Model of an ion on sidebands of two modes: fifth level of a sector

A doublet (σz = ±1, σ₊ = σ₋† = |↑⟩⟨↓|) couples to untruncated oscillators a and b. In units of a's quantum,
H = a†a + 0.5b†b + 2.5σz + 0.2(a²σ₊ + a†²σ₋) + 0.4(b†σ₊ + bσ₋).
Enclose the fifth-lowest eigenvalue E among the states that H connects to |0,0,↓⟩ (no quanta in a, none in b).

Bounds are rounded outwards (lower ones down, upper ones up). Gaps and percentage errors come from the printed numbers.

a²σ₊ annihilates |0,0,↓⟩, and b†σ₊ and a†²σ₋ alternately generate |0,0,↓⟩, |0,1,↑⟩, |2,1,↓⟩, |2,2,↑⟩, |4,2,↓⟩, …. In this chain d(n) = ⟨n|H|n⟩ and β(n) = ⟨n−1|H|n⟩², counting sites from 0.
|2j,j,↓⟩: d(2j) = 2j + 0.5j − 2.5 = 2.5j − 2.5, β(2j) = 0.04(2j)(2j−1).
|2j,j+1,↑⟩: d(2j+1) = 2j + 0.5(j+1) + 2.5 = 2.5j + 3, β(2j+1) = 0.16(j+1).
Thus d = −2.5, 3, 0, 5.5, 2.5, 8, 5, 10.5, … and β = 0, 0.16, 0.08, 0.32, 0.48, 0.48, 1.2, 0.64, ….

For any weight q > 0, a link can lower the energy by at most qψ(n)² + (β/q)ψ(n−1)², by a completed square. So H ≥ diag R, with R(n) = d(n) − q(n) − β(n+1)/q(n+1) and q(0) = 0. For the tail, q(2j) = 0.32(2j) and q(2j+1) = 1.25(j+1) give
R(2j) = 2.5j − 2.5 − 0.32(2j) − 0.128 = 1.86j − 2.628,
R(2j+1) = 2.5j + 3 − 1.25(j+1) − 0.125(2j+1) = j + 1.625.
Beyond site 9, R(n) ≥ R(11) = 6.625 ≥ x = 4.546, so there the pivots of H − x, eliminated inwards by p(n) = d(n) − x − β(n+1)/p(n+1), are at least q(n). From q(10) = 3.2, rounding down:
p(9): 8.454 − 3.6/3.2 → 7.329
p(8): 2.954 − 0.8/7.329 → 2.844
p(7): 5.954 − 2.24/2.844 → 5.166
p(6): 0.454 − 0.64/5.166 → 0.33
p(5): 3.454 − 1.2/0.33 → −0.183
p(4): −2.046 + 0.48/0.183 → 0.576
p(3): 0.954 − 0.48/0.576 → 0.12
p(2): −4.546 − 0.32/0.12 → −7.213
p(1): −1.546 + 0.08/7.213 → −1.535
p(0): −7.046 + 0.16/1.535 → −6.942
With four negative pivots, Sylvester's law of inertia allows at most four levels below x, so E ≥ 4.546.

Cutting the chain after site 9 can only raise each level (Ritz). At x = 4.548, rounding up:
p(9): 8.452 → 8.452
p(8): 2.952 − 0.8/8.452 → 2.858
p(7): 5.952 − 2.24/2.858 → 5.169
p(6): 0.452 − 0.64/5.169 → 0.329
p(5): 3.452 − 1.2/0.329 → −0.195
p(4): −2.048 + 0.48/0.195 → 0.414
p(3): 0.952 − 0.48/0.414 → −0.207
p(2): −4.548 + 0.32/0.207 → −3.002
p(1): −1.548 + 0.08/3.002 → −1.521
p(0): −7.048 + 0.16/1.521 → −6.942
Five are negative, so E < 4.548.

Likewise, with more digits and enough sites to converge, for levels 1 to 6:
level | uncoupled | lower | upper
1 | −2.5 | −2.5292 | −2.5291
2 | 0 | −0.0848 | −0.0847
3 | 2.5 | 2.2666 | 2.2667
4 | 3 | 3.0541 | 3.0542
5 | 5 | 4.5468 | 4.5469
6 | 5.5 | 5.7004 | 5.7005
Levels 3 and 4 stay at least 0.787 apart.

Levels 4 to 6 have the mean spacing D ≈ 1.32. Each row is a separate certificate, whose pivots keep more digits than the worked ones.
last site kept | lower (pivots) | upper (chain cut there) | gap/D | time
4 | 2.95 (tail) | 5.71 | 2.1 | 3 ms
5 | 2.95 (tail) | 5.70 | 2.1 | 4 ms
7 | 4.544 | 4.562 | 0.014 | 4 ms
8 | 4.54668 | 4.54742 | 5.6e-4 | 3 ms
10 | 4.5468343 | 4.5468356 | 9.8e-7 | 5 ms
12 | 4.5468346980 | 4.5468346990 | 7.6e-10 | 5 ms
(tail): set by the least R further out.

The uncertified eigenvector's largest weights are 88.4% on |6,3,↓⟩, 8.0% on |4,3,↑⟩ and 2.1% on |6,4,↑⟩, with ⟨a†a⟩ ≈ 5.83, ⟨b†b⟩ ≈ 3.02 and ⟨σz⟩ ≈ −0.792. Second-order perturbation theory about site 6 gives 5 − 1.2/3 − 0.64/5.5 ≈ 4.484, which is too low by 4.8% of D.